Temple's inequality by Wick ordering in two dimensions

(a) A particle in two dimensions has H = −∇² + V with V = 2x⁴ + x²y² + y⁴/4 + 4x² + y² (ħ²/2m = 1). E₀ is its lowest energy. Enclose E₀ from the mean and variance of H in a Gaussian.
(b) As in (a), with V = 2x⁴ + 2x²y² + y⁴/4 + 4x² + y².

Bounds are rounded outwards (lower ones down, upper ones up), and energy variances are rounded up. Gaps and percentages come from the rounded numbers as printed.

(a) The ground state is unchanged by every reversal of coordinates that keeps V; let E₁ be the next such level. With V₀ = 25x²/4 + 9y²/4,
  V − V₀ = 2(x² + y²/4 − 9/16)² + (1/8)(y² − 11/4)² − 101/64
V₀'s first such excited state is the one that grows as y² times its Gaussian, at 5/2 + 3/2 + 3 + 3 = 10, so E₁ ≥ 10 − 101/64 > 42/5 = ρ. If E₁ ≥ ρ, then (H − E₀)(H − ρ) ≥ 0, so a state of mean energy η < ρ and variance σ² gives Temple's bounds η − σ²/(ρ − η) ≤ E₀ ≤ η.

If a Gaussian φ² gives x the variance α, the Wick powers :x²: = x² − α, :x³: = x³ − 3αx and :x⁴: = x⁴ − 6αx² + 3α² are orthogonal, with ⟨(:xⁿ:)²⟩ = n!αⁿ. Mixed powers are their products. In them, the constant term of Hφ/φ is η and the rest gives σ².

Take φ = e^(−3x²/2 − y²/2), with variances (1/6, 1/2). Then
  Hφ/φ = 2x⁴ + x²y² + y⁴/4 − 5x² + 4
    = 2:x⁴: + :x²y²: + (1/4):y⁴: − (5/2):x²: + (11/12):y²: + 173/48
  σ² = 2²(1/54) + (1/36) + (1/4)²(3/2) + (5/2)²(1/18) + (11/12)²(1/2) ≤ 0.963
with 44% of that from :y²:. So η = 173/48 and E₀ ≥ 173/48 − 0.963/(42/5 − 173/48) > 3.403.

Take φ = e^(−4x²/3 − 2y²/3), with variances (3/16, 3/8). Then
  Hφ/φ = 2x⁴ + x²y² + y⁴/4 − 28x²/9 − 7y²/9 + 4
    = 2:x⁴: + :x²y²: + (1/4):y⁴: − (35/72):x²: − (1/36):y²: + 899/256
  σ² = 2²(243/8192) + (81/4096) + (1/4)²(243/512) + (35/72)²(9/128) + (1/36)²(9/32) ≤ 0.185
with 64% of that from :x⁴:. So η = 899/256 and E₀ ≥ 899/256 − 0.185/(42/5 − 899/256) > 3.473.

So 3.473 ≤ E₀ ≤ 3.512, a gap of 1.1% of the zero-point energy. Numerically (uncertified) E₀ ≈ 3.5014. On the same scale the lower bounds 3.403 and 3.473 miss it by 2.8% and 0.81%, and the upper bounds 3.605 and 3.512 by 3.0% and 0.30%.

(b) With V₀ = 25x²/4 + 9y²/4,
  V − V₀ = 2(x² + y²/4 − 9/16)² + (1/8)(y² − 11/4)² + x²y² − 101/64
V₀'s first such excited state is the one that grows as y² times its Gaussian, at 5/2 + 3/2 + 3 + 3 = 10, so E₁ ≥ 10 − 101/64 > 42/5 = ρ.

Take φ = e^(−3x²/2 − y²/2), with variances (1/6, 1/2). Then
  Hφ/φ = 2x⁴ + 2x²y² + y⁴/4 − 5x² + 4
    = 2:x⁴: + 2:x²y²: + (1/4):y⁴: − 2:x²: + (13/12):y²: + 59/16
  σ² = 2²(1/54) + 2²(1/36) + (1/4)²(3/2) + 2²(1/18) + (13/12)²(1/2) ≤ 1.09
with 54% of that from :y²:. So η = 59/16 and E₀ ≥ 59/16 − 1.09/(42/5 − 59/16) > 3.456.

Take φ = e^(−4x²/3 − 2y²/3), with variances (3/16, 3/8). Then
  Hφ/φ = 2x⁴ + 2x²y² + y⁴/4 − 28x²/9 − 7y²/9 + 4
    = 2:x⁴: + 2:x²y²: + (1/4):y⁴: − (1/9):x²: + (23/144):y²: + 917/256
  σ² = 2²(243/8192) + 2²(81/4096) + (1/4)²(243/512) + (1/9)²(9/128) + (23/144)²(9/32) ≤ 0.236
with 50% of that from :x⁴:. So η = 917/256 and E₀ ≥ 917/256 − 0.236/(42/5 − 917/256) > 3.533.

So 3.533 ≤ E₀ ≤ 3.583, a gap of 1.4% of the zero-point energy. Numerically (uncertified) E₀ ≈ 3.5703. On the same scale the lower bounds 3.456 and 3.533 miss it by 3.2% and 1.0%, and the upper bounds 3.688 and 3.583 by 3.3% and 0.36%.